The order of the low levels of two electrons on charges 1/2, 3/2 and 1/2 (isosceles triangle with apex angle 90°, R = 3 bohr)

Two electrons move in the continuum around fixed point charges: X(1) and X(3) are each a distance R from X(2), at an angle of 90°, where R = 3. In atomic units Ĥ = h₁ + h₂ + 1/r₁₂, with h = −∇²/2 − (1/2)/r_X(1) − (3/2)/r_X(2) − (1/2)/r_X(3). Energies omit the Coulomb energy among the centres, 2·(3/4)/3 + (1/4)/4.243 ≈ 0.559. The point group is C2v, with X(1) at (0, 2.12, −1.27), X(2) at (0, 0, 0.85) and X(3) at (0, −2.12, −1.27). Levels are numbered 1¹A₁, 2¹A₁, … in each sector. How much of their order can be proved?

Bounds are rounded outwards (lower ones down, upper ones up). Gaps come from the printed numbers.

The states of h below −0.146 are counted by the eigenvalues above 1 of its Birman–Schwinger kernel. Expanding that in 1518 Sturmians, with a bound on the rest, shows that eigenvalue number 31 is at most 0.955, so there are only 30: 13×a₁ + 7×b₂ + 7×b₁ + 3×a₂. Gaussian orbitals |i⟩ approximate those, and 7×a₁ + 4×b₂ + 3×b₁ + a₂ more allow for correlation. Bounds on their residuals prove h ≥ Σ eᵢ|i⟩⟨i| − 0.146(1 − P), where P projects on all 45. These are the main ones used below, with their radius about the centre of charge, their mean inverse distance from each kind of centre (which shows where they sit) and their e:

orbital | √⟨r²⟩ | ⟨1/r_X(1)⟩ | ⟨1/r_X(2)⟩ | e
1a₁ | 1.40 | 0.34 | 1.49 | −1.4617
2a₁ | 2.75 | 0.47 | 0.46 | −0.6962
1b₂ | 2.92 | 0.45 | 0.40 | −0.6525
1b₁ | 3.07 | 0.29 | 0.43 | −0.5540
3a₁ | 3.9 | 0.23 | 0.42 | −0.4986
4a₁ | 4.7 | 0.28 | 0.25 | −0.3505

Without repulsion a configuration has its bare energy, the sum of its e. A state with an electron outside P is only known to lie above −1.4617 − 0.146 = −1.6077, a ceiling on every bound from these orbitals. Bazley's projection restores part of the repulsion: by Cauchy–Schwarz, 1/r₁₂ is at least the operator that is (Q r₁₂ Q)⁻¹ on a set Q of configurations and 0 elsewhere, so that replacement lowers every level. Here Q holds all 2025 products, and the true Ĥ in the same space gives upper bounds (24 s). Each gap is relative to the level's distance below the one-electron ion at −1.461.

level | leading configuration (uncertified) | its bare energy | lower | upper | gap
1¹A₁ | (1a₁)² 84% | −1.4617 − 1.4617 = −2.9234 | −2.176 | −2.141 | 5.1%
1³A₁ | 1a₁ 2a₁ 91% | −1.4617 − 0.6962 = −2.1579 | −1.833 | −1.828 | 1.4%
1³B₂ | 1a₁ 1b₂ 90% | −1.4617 − 0.6525 = −2.1142 | −1.787 | −1.782 | 1.6%
2¹A₁ | 1a₁ 2a₁ 71% | −1.4617 − 0.6962 = −2.1579 | −1.779 | −1.765 | 4.6%
1¹B₂ | 1a₁ 1b₂ 83% | −1.4617 − 0.6525 = −2.1142 | −1.767 | −1.761 | 2.0%
1³B₁ | 1a₁ 1b₁ 79% | −1.4617 − 0.5540 = −2.0157 | −1.694 | −1.690 | 1.7%
1¹B₁ | 1a₁ 1b₁ 67% | −1.4617 − 0.5540 = −2.0157 | −1.679 | −1.674 | 2.3%
2³A₁ | 1a₁ 3a₁ 77% | −1.4617 − 0.4986 = −1.9603 | −1.670 | −1.667 | 1.5%
3¹A₁ | 1a₁ 3a₁ 58% | −1.4617 − 0.4986 = −1.9603 | −1.652 | −1.647 | 2.7%
3³A₁ | 1a₁ 4a₁ 42% | −1.4617 − 0.3505 = −1.8122 | −1.615 | −1.611 | 2.7%

The same calculation puts every other level at −1.608 or above, so exactly 5·1 + 5·3 = 20 states lie lower, counting each level's spin and spatial degeneracy. The proved order is 1¹A₁ < 1³A₁ < 1³B₂ < {2¹A₁, 1¹B₂} < 1³B₁ < 1¹B₁ < 2³A₁ < 3¹A₁ < 3³A₁, with overlapping enclosures in braces. Repulsion puts 1³B₂ below 2¹A₁, although 1a₁ 1b₂ starts 0.0437 above 1a₁ 2a₁.

Separate Temple–Lehmann bounds with correlated Gaussians narrow 1¹A₁ to [−2.14594263, −2.14593876], 1³A₁ to [−1.8297134, −1.8296861] and 1³B₂ to [−1.7835575, −1.7835359].

Where one configuration makes up at least half of both a triplet and a singlet of the same symmetry, the best of these enclosures test Hund's rule. The means are those of the pure configuration in each spin:

configuration | levels | ⟨r₁₂⟩ | ⟨1/r₁₂⟩ | singlet − triplet | lower level
1a₁ 2a₁ | 1³A₁, 2¹A₁ | 3.21, 3.01 | 0.360, 0.452 | [0.0506861, 0.0647134] | triplet
1a₁ 1b₂ | 1³B₂, 1¹B₂ | 3.18, 2.97 | 0.366, 0.425 | [0.0165359, 0.0225575] | triplet
1a₁ 1b₁ | 1³B₁, 1¹B₁ | 3.15, 2.92 | 0.378, 0.446 | [0.011, 0.020] | triplet
1a₁ 3a₁ | 2³A₁, 3¹A₁ | 3.51, 3.38 | 0.339, 0.411 | [0.015, 0.023] | triplet